Local-energy lower bounds in the singlet M = 0⁻ sector of charges −1, −1, +3/2 with masses 1, 1, 1 in a plane

Particles 1, 2 and 3 have charges −1, −1, +3/2 and masses 1, 1, 1, and move in a continuous plane, with 1/r potentials. The first two are identical, with spin ½. With ħ = 1,
H = p₁²/2 + p₂²/2 + p₃²/2 − 1.5/r₁ − 1.5/r₂ + 1/r₁₂,
where r₁ and r₂ are measured from particle 3 and p₃ = −p₁ − p₂.
The singlet M = 0⁻ sector has angular momentum 0, odd parity under reflection and symmetry in the positions of 1 and 2. It has no s orbitals, so its continuum starts at E∞ = −0.25, the 2p energy of the pair (1, 3), whose reduced mass is 0.5. Bound the bottom E₁ of its spectrum from below without knowing any higher level, with gaps relative to the binding energy B = E∞ − E₁.

Bounds and the final range are rounded outwards (lower ends down, upper ends up). Gaps come from the printed numbers.

Barta's inequality. Every function of the sector is A times a function of r₁, r₂, r₁₂, with A = x₁y₂ − y₁x₂. Exchange symmetry forces a node on r₁ = r₂. Take φ = N exp(−S) with N = A(r₂² − r₁²), which needn't be normalizable. Writing ψ = φf gives ⟨H⟩ = ∫ |φ|² Σᵢ|∇ᵢf|²/(2mᵢ) + ⟨Hφ/φ⟩, so E₁ is at least the infimum of the local energy Hφ/φ = V + Σᵢ(ΔᵢS − |∇ᵢS|² + 2∇ᵢS·∇ᵢN/N)/(2mᵢ), as the kinetic energy annihilates N. The poles of the potential V cancel if S's slope in each distance is exactly that pair's reduced mass times its attraction, divided by ½ (in a plane) plus the order of N's zero where that pair meets, here 0.5 × 1.5/1.5 and −0.5 × 1/2.5. That gives S₀ = 0.5r₁ + 0.5r₂ − 0.2r₁₂ and, with θᵢ the angle at particle i,
Hφ/φ = −0.54 + 0.1 cos θ₁ + 0.1 cos θ₂ − 0.25 cos θ₃ + (2 + cos θ₃)/(r₁ + r₂),
whose last term is positive and vanishes far out. The rest is least on a straight line, since a stationary triangle would need all three cosines' coefficients to share a strict sign. With particle 1, 2 or 3 in the middle it is −0.79, −0.79 or −0.09, so E₁ ≥ −0.79. Dropping the repulsion and p₃² gives −0.68, which is better. From above, 142 Hylleraas terms give E₁ ≤ −0.268490, which sets the scale B ≈ 0.01849.

Cubic corrections. Take S = S₀ + P/(ℓ² + r₁² + r₂²) with ℓ = 10, where the cubic P leaves those slopes unchanged wherever two particles meet. Hφ/φ is concave in P, so the best P solves a convex problem. Its terms were dropped one at a time, always the one least missed on a sample of triangles. The table admits them in the reverse order, and gives the best bound so far:
term added | E₁ ≥ | gap/B
(r₁³ + r₂³) | −0.571 | 16
(r₁ + r₂)(r₁r₂ − r₁₂²) | −0.377 | 5.9
[r₁r₂(r₁ + r₂ − r₁₂) + r₁₂(r₁² + r₂²)/2] | −0.374 | 5.7
r₁₂³ | −0.3379 | 3.8
(r₁² + r₂²) | −0.3374 | 3.7
r₁₂² | −0.3372 | 3.7
With all the terms, ℓ = 4 gives −0.3667, ℓ = 40 gives −0.383 and ℓ = 80 gives −0.43.

Certificates. Clearing denominators turns Hφ/φ − E into a polynomial of degree 12, and its Bernstein coefficients are checked to be nonnegative on boxes of size and shape that cover all triangles, however large. With P's coefficients rounded, which can cost a little,
P = −0.47(r₁³ + r₂³) proves E₁ ≥ −0.572;
P = −0.23(r₁³ + r₂³) − 0.12(r₁ + r₂)(r₁r₂ − r₁₂²) proves E₁ ≥ −0.379;
P = −0.325(r₁³ + r₂³) − 0.102r₁₂³ − 0.227(r₁ + r₂)(r₁r₂ − r₁₂²) + 0.182[r₁r₂(r₁ + r₂ − r₁₂) + r₁₂(r₁² + r₂²)/2] proves E₁ ≥ −0.3381. On a few triangles, the local energy of S₀ compares as follows with that for the last P, whose three parts use the unrounded slopes:
r₁, r₂, r₁₂ | Hφ/φ for S₀ | S's three slopes | V | terms linear in S | quadratic term | Hφ/φ
3, 15, 18 | −0.034 | 0.543, 0.215, −0.0172 | −0.544444 | 0.541555 | −0.211810 | −0.214699
6, 9, 12 | −0.205 | 0.425, 0.295, −0.0227 | −0.333 | 0.228 | −0.224 | −0.329
6, 30, 30 | −0.399 | 0.515, 0.125, 0.0580 | −0.267 | 0.281 | −0.301 | −0.287
9, 12, 15 | −0.305 | 0.366, 0.246, 0.0307 | −0.225 | 0.124 | −0.208 | −0.309
12, 15, 3 | −0.679 | 0.344, 0.240, −0.126 | 0.108 | −0.037 | −0.288 | −0.217
18, 24, 30 | −0.352 | 0.337, 0.183, 0.0999 | −0.113 | 0.044 | −0.192 | −0.261

What holds the cubic bound down at ℓ = 10. The dual optimum (uncertified) is a distribution over the triangles where Hφ/φ is least, here with r₁ ≤ r₂. Each row merges nearby triangles and shows the heaviest:
weight | r₁, r₂, r₁₂
52% | 9.2, 9.2, 16.0
18% | ≈ 0, 10.7, 10.7 (flat)
13% | infinitely large, as 1.00 : 1.00 : ≈ 0 (flat)
10% | 3.57, 5.47, 1.90 (flat)
7% | infinitely large, as ≈ 0 : 1.00 : 1.00 (flat)
< 1% | all others

Higher degrees. Take S = S₀ + P/(ℓ² + r₁² + r₂²)ⁿ, with P of degree 2n + 1 and ℓ from a coarse scan:
n | coefficients | ℓ | E₁ ≥ | gap/B | seconds
1 | 6 | 10 | −0.3372 | 3.7 | 0.5
2 | 23 | 20 | −0.27266 | 0.23 | 4
3 | 55 | 20 | −0.26886 | 0.020 | 20
4 | 106 | 10 | −0.268615 | 0.0068 | 70
So −0.268615 ≤ E₁ ≤ −0.268490. The binding energy lies between 0.018490 and 0.018615.